The anatomy of a DQG certificate for H₂BNO, (10e, 10o)

The model geometry is planar C2v, with these bond lengths in Å: N–O 1.17; B–N 1.33; each B–H 1.20. Angles: O–N–B 180°, H1–B–N 116°. H is the Coulomb Hamiltonian of 10 electrons in the 10 natural orbitals of a ¹A₁ CASSCF/def2-SVP solution, with 6 inner orbitals (5 a₁, 1 b₁) kept full. This finite model is defined by its integrals in double precision, and its lower bounds say nothing about the continuum.

Orbitals (C2v labels; main atomic weights):
1 (a₁): σ(B–H); H 1s 51%, B 2s 30%
2 (b₂): σ(B–H); B 2p 50%, H 1s 43%
3 (a₁): σ(N–O); O 2p 57%, N 2p 30%
4 (b₁): π(B–N); N 2p 72%, B 2p 26%
5 (b₂): in-plane π(N–O); O 2p 59%, N 2p 38%
6 (b₂): in-plane π*(N–O); N 2p 53%, O 2p 40%
7 (b₁): π*(B–N); B 2p 63%, N 2p 22%, non-valence 11%
8 (a₁): σ*(N–O); O 2p 32%, N 2p 28%, N 2s 21%
9 (a₁): σ*(B–H); H 1s 46%, B 2s 40%
10 (b₂): σ*(B–H); H 1s 48%, B 2p 47%

The determinant Φ with occupations |2222200000⟩ lies at −154.9281 hartree. E is H's lowest singlet eigenvalue, in millihartree (mEh) from there, and −E will be called the correlation energy. Which spin and symmetry blocks of the D, Q and G conditions carry the lower bound, and which squares hold its slack?

Energy bounds are rounded outwards (lower ones down, upper ones up). The gaps and percentages that follow come from the printed numbers, except the channels' shares in Φ and Ψ, which are rounded to add up to 100%.

⟨H⟩ is linear in the one- and two-electron density matrices (the moments), so its minimum under conditions that every state obeys is a lower bound, here certified in interval arithmetic. The minimizing moments are called the optimum. With annihilators a, occupations n = a†a and their total N, ⟨B†B⟩ ≥ 0 for any linear combination B of monomials aa (D), a†a† (Q) or a†a (G). For aaa (T1) or a†aa (T2), the three-electron terms cancel in ⟨B†B + BB†⟩ ≥ 0. T2′ is ⟨B†B + CC†⟩ ≥ 0, where C is of type a†aa and B adds single annihilators to it. The moments are spin-invariant, and obey the sum rules ⟨X(N − 10)⟩ = ⟨XS_z⟩ = 0 for X = 1 or a†a. So the 10 electrons form 15 singlet and 30 triplet pairs, as do the 10 holes. The singlet operators are P(p,q) = (a_p↑a_q↓ + a_q↑a_p↓)/√2, P(p,p) = a_p↑a_p↓ and C(p,q) = (a†_p↑a_q↑ + a†_p↓a_q↓)/√2, and the triplets are represented by R(p,q) = a_p↑a_q↑ and M(p,q) = a†_p↑a_q↓. Each condition thus splits into a singlet and a triplet channel, which are matrices with a row for each operator.

Full CI (5,068 ¹A₁ functions) gives a state Ψ with the leading weights |2222200000⟩ 0.908, |2222020000⟩ 0.032, |2220202000⟩ 0.015, |2212110100⟩ 0.011, |1122200011⟩ 0.0054, |2202200200⟩ 0.0042 and occupations 1.983, 1.977, 1.975, 1.958, 1.917, 0.089, 0.041, 0.025, 0.019, 0.015. Ψ proves E ≤ −149.529 and is numerically exact, so a lower bound's gap to that is its own slack. DQG gives E ≥ −168.80 in 0.4 s, a gap of 19.271 mEh, or 13% of the correlation energy.

The multipliers found write H − L = Σ w B†B, with L the bound and w ≥ 0 in mEh, up to the sum rules and the spin average. So in Φ the squares add up to −L = 168.8 mEh. These are the largest, with the leading terms of each normalized B (all such details are uncertified).
block | terms of B that annihilate Φ | its other terms | w | ⟨B†B⟩ in Φ | product
G singlet A₁ | 0.74 C(3,8) + 0.35 C(4,7) + 0.29 C(5,6) + … | −0.16 C(1,1) + 0.15 C(6,5) + 0.14 C(4,4) − 0.12 C(2,2) + 0.11 C(3,3) + … | 1550 | 0.043 | 66.7
G singlet A₁ | 0.39 C(3,8) − 0.38 C(8,8) + 0.30 C(9,9) + … | −0.36 C(3,3) + 0.29 C(1,1) + 0.25 C(2,2) − 0.21 C(5,5) + 0.09 C(6,5) + … | 1823 | 0.012 | 21.9
G triplet A₁ | 0.90 M(3,8) + 0.29 M(5,6) + 0.16 M(4,7) + … | −0.09 M(6,5) − 0.08 M(8,3) − 0.05 M(7,4) + … | 672 | 0.017 | 11.4
G singlet A₁ | 0.71 C(2,10) − 0.64 C(1,9) − 0.13 C(5,10) + … | −0.08 C(9,1) + 0.08 C(10,2) + 0.06 C(4,4) − 0.04 C(2,2) − 0.02 C(1,1) + … | 612 | 0.015 | 9.18
That is 65% of the sum.

In Ψ they add up to the gap, and the bound would be exact if every B annihilated Ψ. These are the largest there.
block | terms of B that annihilate Φ | its other terms | w | ⟨B†B⟩ in Ψ | product
G singlet A₁ | 0.39 C(3,8) − 0.38 C(8,8) + 0.30 C(9,9) + … | −0.36 C(3,3) + 0.29 C(1,1) + 0.25 C(2,2) − 0.21 C(5,5) + 0.09 C(6,5) + … | 1823 | 0.0011 | 2.01
G singlet A₁ | 0.74 C(3,8) + 0.35 C(4,7) + 0.29 C(5,6) + … | −0.16 C(1,1) + 0.15 C(6,5) + 0.14 C(4,4) − 0.12 C(2,2) + 0.11 C(3,3) + … | 1550 | 0.00091 | 1.41
G singlet B₁ | 0.61 C(7,8) − 0.47 C(3,4) + 0.39 C(4,3) + … | none above 0.01 | 163 | 0.0053 | 0.864
G triplet A₁ | 0.61 M(8,8) + 0.47 M(3,3) − 0.30 M(1,1) + … | 0.03 M(7,4) + 0.02 M(9,1) + … | 483 | 0.0015 | 0.725
That is 26% of the sum.

Each channel's share of those two sums, over all its squares before rounding, and the bound without it:
channel | rows | in Φ | in Ψ | E ≥ without it | factor on the gap
D singlet | 55 | 8% | 6% | −174.8 | ×1.31
D triplet | 45 | < 1% | 8% | −171.2 | ×1.12
Q singlet | 55 | 9% | 8% | −174.2 | ×1.28
Q triplet | 45 | < 1% | 3% | −170.1 | ×1.07
G singlet | 100 | 68% | 61% | −2003 | ×96.2
G triplet | 100 | 15% | 14% | −187.1 | ×1.95

Without the G singlet, the optimum violates G, for example on orbitals 1 [σ(B–H)], 3 [σ(N–O)], 4 [π(B–N)] and 7 [π*(B–N)]. Take B₁ = n₁↑, B₂ = n₃↓ and B₃ = a†₄↑a₇↑.
rounded mean of | Ψ | optimum
B₁†B₁ = n₁↑ | 0.991 | 0.510
B₂†B₂ = n₃↓ | 0.988 | 0.505
B₃†B₃ = (1−n₄↑)n₇↑ = n₇↑ − n₄↑n₇↑ | 0.020 | 0.342
B₁†B₂ = n₁↑n₃↓ | 0.979 | 0.496
B₁†B₃ = n₁↑a†₄↑a₇↑ | 0.000 | 0.226
B₂†B₃ = n₃↓a†₄↑a₇↑ | 0.000 | −0.245
For B = B₁ − B₂ − B₃, the last column gives ⟨B†B⟩ = 0.510 + 0.505 + 0.342 − 2×0.496 − 2×0.226 − 2×0.245 = −0.577, against 0.041 in Ψ.

Without the G triplet, the optimum violates G, for example on orbitals 4 [π(B–N)] and 7 [π*(B–N)]. Take B₁ = a†₄↑a₄↓ and B₂ = a†₇↑a₇↓.
rounded mean of | Ψ | optimum
B₁†B₁ = (1−n₄↑)n₄↓ = n₄↓ − n₄↑n₄↓ | 0.004 | 0.001
B₂†B₂ = (1−n₇↑)n₇↓ = n₇↓ − n₇↑n₇↓ | 0.004 | 0.000
B₁†B₂ = a†₄↓a₄↑a†₇↑a₇↓ = a†₄↓a†₇↑a₇↓a₄↑ | −0.003 | −0.008
In the last column B₂ has a mean square of about zero, which by Cauchy–Schwarz leaves no room for such a cross term. For B = B₁ + B₂, ⟨B†B⟩ = 0.001 + 0.000 − 2×0.008 = −0.015, against 0.002 in Ψ.

Without the D singlet, the optimum violates D, for example on orbitals 4 [π(B–N)], 7 [π*(B–N)] and 8 [σ*(N–O)]. Take B₁ = a₄↓a₄↑, B₂ = a₇↓a₇↑ and B₃ = a₈↓a₈↑.
rounded mean of | Ψ | optimum
B₁†B₁ = n₄↑n₄↓ | 0.975 | 0.965
B₂†B₂ = n₇↑n₇↓ | 0.017 | 0.019
B₃†B₃ = n₈↑n₈↓ | 0.005 | 0.008
B₁†B₂ = a†₄↑a†₄↓a₇↓a₇↑ | −0.126 | −0.137
B₁†B₃ = a†₄↑a†₄↓a₈↓a₈↑ | −0.010 | −0.059
B₂†B₃ = a†₇↑a†₇↓a₈↓a₈↑ | 0.002 | −0.011
For B = B₁ + 4B₂ + 4B₃, the last column gives ⟨B†B⟩ = 0.965 + 16×0.019 + 16×0.008 − 8×0.137 − 8×0.059 − 32×0.011 = −0.523, against 0.303 in Ψ.

Without the Q singlet, the optimum violates Q, for example on orbitals 5 [in-plane π(N–O)] and 6 [in-plane π*(N–O)]. Take B₁ = a†₆↑a†₆↓ and B₂ = a†₅↑a†₅↓.
rounded mean of | Ψ | optimum
B₁†B₁ = (1−n₆↑)(1−n₆↓) = 1 − n₆↑ − n₆↓ + n₆↑n₆↓ | 0.945 | 0.937
B₂†B₂ = (1−n₅↑)(1−n₅↓) = 1 − n₅↑ − n₅↓ + n₅↑n₅↓ | 0.034 | 0.029
B₁†B₂ = a₆↓a₆↑a†₅↑a†₅↓ = a†₅↑a†₅↓a₆↓a₆↑ | −0.177 | −0.194
In the last column the cross term's size exceeds the Cauchy–Schwarz limit √(0.937×0.029) = 0.165. For B = B₁ + 4B₂, ⟨B†B⟩ = 0.937 + 16×0.029 − 8×0.194 = −0.151, against 0.073 in Ψ.

Without the D triplet, the optimum violates D, for example on orbitals 4 [π(B–N)] and 7 [π*(B–N)]. For B = a₇↑a₄↑, B†B = n₄↑n₇↑ has the mean 0.0010 in Ψ, but −0.0018 in that optimum.

Dropping a single symmetry block of G gives these lower bounds, and factors on the gap.
symmetry | rows | singlet | triplet
A₁ | 36 | −2002 (×96.1) | −186.8 (×1.93)
A₂ | 16 | −169.6 (×1.04) | −168.80 (×1.00)
B₁ | 16 | −172.3 (×1.18) | −168.80 (×1.00)
B₂ | 32 | −178.0 (×1.48) | −169.7 (×1.05)

Adding three-index channels to DQG, one at a time:
added | rows | E ≥ | gap closed | seconds
T1 doublet | 330 | −157.17 | 60% | 0.8
T1 quartet | 120 | −166.09 | 14% | 0.5
T2′ doublet | 1010 | −150.358 | 96% | 6.9
T2′ quartet | 450 | −157.77 | 57% | 1.2
all four | 1910 | −150.331 | 96% | 9.5